Ground-state phase diagram of the 4-state Potts model on the diamond lattice

The infinite diamond lattice has sites (0,0,0), (1,1,1), repeated with periods (2,2,0), (2,0,2) and (0,2,2), with metric R² = x² + y² + z². Each site has one of 4 colours s, and H = Σ J δ(sᵢ, sⱼ), counting each pair once, with couplings labelled by symmetry class.

class | R² | example | pairs per site
1 | 3 | (0,0,0) to (1,1,1) | 2
3 | 11 | (0,0,0) to (−3,1,1) | 6

Bound the ground-state energy per site, E₀, for all real J₁ and J₃.

With spatial averages P = ⟨δ(sᵢ, sⱼ)⟩, the energy per site is E = 2J₁P₁ + 6J₃P₃. An inequality that holds in every state of a small cluster can be averaged over all the cluster's symmetry images. That makes it a linear constraint on these moments in any configuration, periodic or not. Below, a, b, c, … are the values on a cluster's sites, in order, and brackets give the classes of their pairs.

On the tetrahedron a (0,0,0), b (2,2,0), c (3,−1,1), d (1,1,1) [ad, bd in class 1; ab, cd in a further class 2, with R² = 8; ac, bc in 3], weights 1, 1, 1, −1 give ⟨Σ N²⟩ = 4 − 4P₁ + 4P₃ ≥ 1+1, or L₁ = 1 − 2P₁ + 2P₃ ≥ 0. Here N is the total weight of the sites of one colour, and 4 integers with a given sum have the least Σ N² when as equal as possible.
On the sites of L₁, weights 1, 1, −1, 1 give ⟨Σ N²⟩ = 4 + 4P₁ − 4P₃ ≥ 1+1, or L₂ = 1 + 2P₁ − 2P₃ ≥ 0.
On the tetrahedron a (2,2,0), b (1,1,1), c (0,0,0), d (−1,1,−1) [ab, bc, cd in 1; da in 3], one of a = b, b = c, c = d, d ≠ a must fail. Their failure rates obey 3(1 − P₁) + (P₃) ≥ 1, or L₃ = 2 − 3P₁ + P₃ ≥ 0.
On the tetrahedron a (0,0,0), b (3,1,−1), c (2,−2,0), d (1,1,1) [da in 1; ab, bc, cd in 3], one of a = b, b = c, c = d, d ≠ a must fail. Their failure rates obey 3(1 − P₃) + (P₁) ≥ 1, or L₄ = 2 + P₁ − 3P₃ ≥ 0.

These, with the obvious P₁ ≥ 0 and P₃ ≥ 0, enclose a polygon with 6 vertices. As E is linear, its least value at a vertex bounds E₀ from below.

vertex | k with Lₖ = 0 | P₁ | P₃ | E
I | 3, 4 | 1 | 1 | 2J₁ + 6J₃
II | – | 0 | 0 | 0
III | 1, 3 | 3/4 | 1/4 | (3J₁ + 3J₃)/2
IV | 2, 4 | 1/4 | 3/4 | (J₁ + 9J₃)/2
V | 1 | 1/2 | 0 | J₁
VI | 2 | 0 | 1/2 | 3J₃

Periodic structures realize these:
I: colour 1 everywhere.
II: colour 1 where x ≡ 1 mod 2; otherwise colour 2 (2-site cell).
III: colour 1 where x + y − z ≡ 0, 1 mod 8; otherwise colour 2 (4-site cell).
IV: colour 1 where x + y − z ≡ 0, 5 mod 8; otherwise colour 2 (4-site cell).
V: colour 1 at (0,0,0), (1,1,1); colour 2 at (0,2,2), (1,3,3); colour 3 at (2,2,0), (3,3,1); otherwise colour 4, with periods (2,0,2), (2,4,−2), (−2,4,2) (8-site cell).
VI: colour 1 at (0,0,0), (1,5,1); colour 2 at (3,3,1), (0,2,2); colour 3 at (0,4,0), (1,1,1); otherwise colour 4, with periods (2,0,2), (2,4,−2), (−2,4,2) (8-site cell).

As all 6 are realized, the bound is always exact. A realized vertex is a ground state wherever no adjacent vertex (in brackets) is lower:
I: J₁ + 9J₃ ≤ 0 (III), J₁ + J₃ ≤ 0 (IV).
II: J₁ ≥ 0 (V), J₃ ≥ 0 (VI).
III: J₁ + 9J₃ ≥ 0 (I), J₁ + 3J₃ ≤ 0 (V).
IV: J₁ + J₃ ≥ 0 (I), J₁ + 3J₃ ≤ 0 (VI).
V: J₁ ≤ 0 (II), J₁ + 3J₃ ≥ 0 (III).
VI: J₃ ≤ 0 (II), J₁ + 3J₃ ≥ 0 (IV).

The last table starts from the box in which each moment has its own range, and admits the Lₖ by cluster size. It counts the region's vertices and those that a structure realizes. The searches whose results were kept took 0.01 s, with candidate clusters and inequalities already listed.

inequalities | vertices | realized | relative area
none | 4 | 2 | 1.60
up to 4 sites | 6 | 6 | 1.00